Bose–Bose mixture on the kagome bilayer at filling 1/4 + 1/4

Each site of the infinite kagome bilayer (one layer directly above the other) holds any number of bosons a and b, with n = n_a + n_b. A site has 4 in-plane bonds and 1 interlayer bond.
H = −Σ_in-plane K_ij − ½ Σ_interlayer K_ij + Σ u_i, with K_ij = a_i†a_j + b_i†b_j + h.c. and u = 20n_a(n_a − 1) + 20n_b(n_b − 1) + 10n_a n_b.
Bound e, the lowest energy per site at mean density ⟨n_a⟩ = 1/4 and ⟨n_b⟩ = 1/4.

Bounds and percentage ranges are rounded outwards (lower ends down, upper ends up). Gaps and other percentages come from the printed numbers.

Anderson's bound writes H as a sum of overlapping cluster Hamiltonians h, each at least its lowest level. A chemical potential handles the density: replacing u by v = u + n shifts e by 0.5. Each h conserves N = Σ n, so small N can be diagonalized (levels at or near the minimum are rounded down, to certified floors). For the tail of large N, h is bounded by a sum of one-site floors, since ±K_ij ≤ n_i + n_j, and minimizing over the composition gives u ≥ (25/2)n² − 20n.
An in-plane bond has h = −K₁₂ + (2/9)(v₁ + v₂). On |a, b⟩, |ab, 0⟩ (symmetrized) it is [4/9, −2; −2, 8/3]. For N = 0…3 the lowest levels, with their (N_a, N_b), are 0, −0.7778 (1, 0), −0.732 (1, 1), 1.44 (2, 1). For whole n the floor is (25/9)n² − (47/9)n ≥ 5n − 28/3 on each end, so h ≥ 5N − 56/3, which is at least 1.3333 from N = 4 on.
An interlayer bond has 1/2 times the h of an in-plane bond.
So e ≥ −0.5 + 2 × (−0.7778) + 1/2 × (−0.3889) ≥ −2.251.

For the star of bonds around a site, let h be 0.55u + 0.85n at the centre, plus the mean of 0.41u + 0.79n − 2K over its 4 in-plane neighbours, plus 0.04u + 0.11n − 0.25K for its interlayer neighbour. For N = 0…6 the lowest levels, with their (N_a, N_b), are 0, −0.561 (1, 0), −0.819 (1, 1), −0.8235 (2, 1), −0.73 (2, 2), −0.456 (3, 2), −0.012 (3, 3), and none is below 0.652 from there to N = 12. For whole n the floor is 6.875n² − 12.4n ≥ 3n − 8.525 on the centre, 1.28125n² − 2.3525n ≥ 3n − 5.58 on each of 4 tips and 0.5n² − 0.94n ≥ 3n − 7.76 on one tip, so h ≥ 3N − 38.605, which is at least 0.395 from N = 13 on. The stars add up to H with u replaced by u + 1.75n, so e ≥ −0.875 − 0.8235 ≥ −1.699.

Trial states bound e from above. The best Gutzwiller product of one-site states that was found has probabilities P(0), P(1), … ≈ 0.519, 0.462, 0.019, <0.001, … with |⟨a⟩| = 0.43 and |⟨b⟩| = 0.43. From its unrounded amplitudes, on-site energy 0.245 and hopping −1.668 give e ≤ −1.423. Products of clusters of 2 sites, holding 1/4 of the in-plane bonds, give −1.438. Those of 3 sites, holding 1/2 of the in-plane bonds, give −1.461.

In the table, a cluster's bonds first have equal weights within a class, each with its share of its ends. Then each u, n_a, n_b and bond gets its own weight. The chemical potential is optimized for every entry. Sectors up to the listed N (lower for a row's smaller clusters) are certified one by one, on symmetric states, which hold the lowest level by Perron–Frobenius. Gaps from the reweighted bounds to −1.461 are relative to T = 1.70, the size of the hopping energy in the cluster product.
clusters | sites | N ≤ | states in the largest sector | e ≥ (equal) | e ≥ (reweighted) | gap | seconds
bonds | 2, 2 | 18 | 50 | −2.251 | −2.251 | 46% | 2
pairs of adjacent bonds of one class + interlayer bonds | 3, 2 | 7 | 78 | −1.955 | −1.936 | 28% | 0.3
triangles + interlayer bonds | 3, 2 | 7 | 28 | −1.939 | −1.918 | 27% | 0.2
4-rings | 4 | 8 | 313 | −2.062 | −2.062 | 35% | 0.4
stars | 6 | 12 | 13763 | −1.700 | −1.699 | 14% | 17

For the stars, leaving the weights of n or of u unoptimized gives −1.699 or −1.700. With all weights free, also making equivalent sites agree on every P(n) up to n = 4 gives −1.698. At the reweighted optimum (−1.699) the 6-site cluster has N = 3, and P(n) ≈ 0.519, 0.463, 0.018, <0.001, … on a site of degree 5, against 0.518, 0.464, 0.018, <0.001, … in the cluster product. Thus −1.698 ≤ e ≤ −1.461, and the Gutzwiller bound is too high by 2.2% to 17% of T.

With the hopping scaled by s, using reweighted triangles + interlayer bonds:
s | e ≥ | Gutzwiller e ≤
1/4 | −0.426 | −0.301
1/2 | −0.898 | −0.642
3/4 | −1.399 | −1.018
5/4 | −2.448 | −1.850
3/2 | −2.986 | −2.295
2 | −4.077 | −3.224
As e is concave in s, the true hopping energy at s = 1 is at least (−4.077 + 1.461)/1 = −2.616 and at most (−1.461 + 0.426)/0.75 = −1.38.